Consistent marginals for the spin-½ Heisenberg chain of linear tetramers

Each cell n ∈ ℤ has spins aₙ, bₙ, cₙ and dₙ of length ½ (ħ = 1), and

H = Σₙ [aₙ·bₙ + cₙ·dₙ + 0.5 bₙ·cₙ + 2 dₙ·aₙ₊₁].

Bound the ground-state energy per cell, e, by requiring a cluster's density matrix to look translation invariant.

Gaps and percentages come from the printed, rounded numbers.

On the consecutive sites a₁, b₁, c₁, d₁, a₂, b₂, c₂, d₂ (written a₁…d₂), sharing each term equally among its copies gives

K = (1/2) (a₁·b₁ + a₂·b₂ + c₁·d₁ + c₂·d₂) + (1/4) (b₁·c₁ + b₂·c₂) + 2 d₁·a₂,

whose translates add up to H. The lowest sectors of K begin at −2.413 for total spin 0 (14 multiplets), −2.341 for 1 (28) and −1.752 for 2 (20). So e ≥ −2.413 (bounds are verified and rounded outwards). Averaged over translations, the true state has the same reduced density matrix (marginal) on a₁…d₁ and a₂…d₂, and minimizing ⟨K⟩ under that condition raises the bound to −2.121. To see what matters, each row below requires one more operator to have the same mean on all its copies in the cluster. Each was picked for its gain and simplicity, from up to 13 tried at that step.

operator | copies' means in the previous optimal density matrix | e ≥ | part of the full gain so far
aₙ·bₙ | −0.70, −0.23 | −2.254 | 54%
cₙ·dₙ | −0.22, −0.71 | −2.121 | 100%

The multipliers of these conditions add terms that cancel between translates. Rounded, they give the certificate

K′ = a₂·b₂ + c₁·d₁ + 0.25 b₁·c₁ + 0.25 b₂·c₂ + 2 d₁·a₂.

The cluster also holds a₁ and d₂, which this operator leaves free but the sectors count. The lowest sectors of K′ begin at −2.1384 for total spin 0, −2.1384 for 1 and −2.034 for 2. So e ≥ −2.139. The last row's −2.121 uses the multipliers before rounding, in a separate certificate.

Matrix-product states of bond dimension χ give e ≤ −2.015 (χ = 2), −2.073 (χ = 4) and −2.082 (χ = 8 to 32). The best product state found has −1.125, so the correlation energy is about 0.957. The table's three lower bounds impose no condition, equal means for the terms of H, and equal marginals. The gap from the third to −2.082 is given relative to the correlation energy.

best cluster tried of each length | states | no condition | terms of H | marginals | gap | time
b₁…b₂ | 32 | −2.143 | −2.143 | −2.143 | 6.4% | 0.03 s
b₁…c₂ | 64 | −2.139 | −2.139 | −2.139 | 6.0% | 0.04 s
c₁…a₃ | 128 | −2.197 | −2.121 | −2.121 | 4.1% | 0.05 s
a₁…d₂ | 256 | −2.413 | −2.121 | −2.121 | 4.1% | 0.2 s
b₁…b₃ | 512 | −2.121 | −2.102 | −2.102 | 2.1% | 0.2 s
a₁…b₃ | 1024 | −2.178 | −2.102 | −2.100 | 1.9% | 0.6 s
a₁…c₃ | 2048 | −2.196 | −2.098 | −2.098 | 1.7% | 1 s
a₁…d₃ | 4096 | −2.285 | −2.098 | −2.098 | 1.7% | 4 s

Hence −2.098 ≤ e ≤ −2.082. The lower bound comes from the marginals on a₁…c₃, by a separate certificate that is not printed. On a₁…d₃, operators outside H add nothing to the digits of −2.098.

uncertified mean | optimum on 8 spins | on 12 | trial state
aₙ·bₙ | −0.348 | −0.328 | −0.279
cₙ·dₙ | −0.348 | −0.328 | −0.279
bₙ·cₙ | −0.487 | −0.487 | −0.549
dₙ·aₙ₊₁ | −0.590 | −0.599 | −0.625

The optimum has entropy under 0.01 bits on a₁…d₂ but 2.20 on a₁…d₁, a drop that no translation-invariant state can have. On a₁…d₃ the drop is 2.3 bits.

With coefficient g on O = dₙ·aₙ₊₁, equal marginals within a₁…c₃ and freshly optimized trial states with χ ≤ 16 give:

g | e ≥ | e ≤ | product state | gap | ⟨O⟩ at the optimum | in the trial state
0.5 | −1.55398 | −1.55386 | −0.75000 | 0.015% | −0.117 | −0.116
1 | −1.6502 | −1.6483 | −0.8750 | 0.25% | −0.273 | −0.266
2 | −2.098 | −2.082 | −1.125 | 1.7% | −0.599 | −0.625
3 | −2.7598 | −2.7572 | −1.3750 | 0.19% | −0.699 | −0.703
4 | −3.47323 | −3.47252 | −1.62500 | 0.038% | −0.724 | −0.724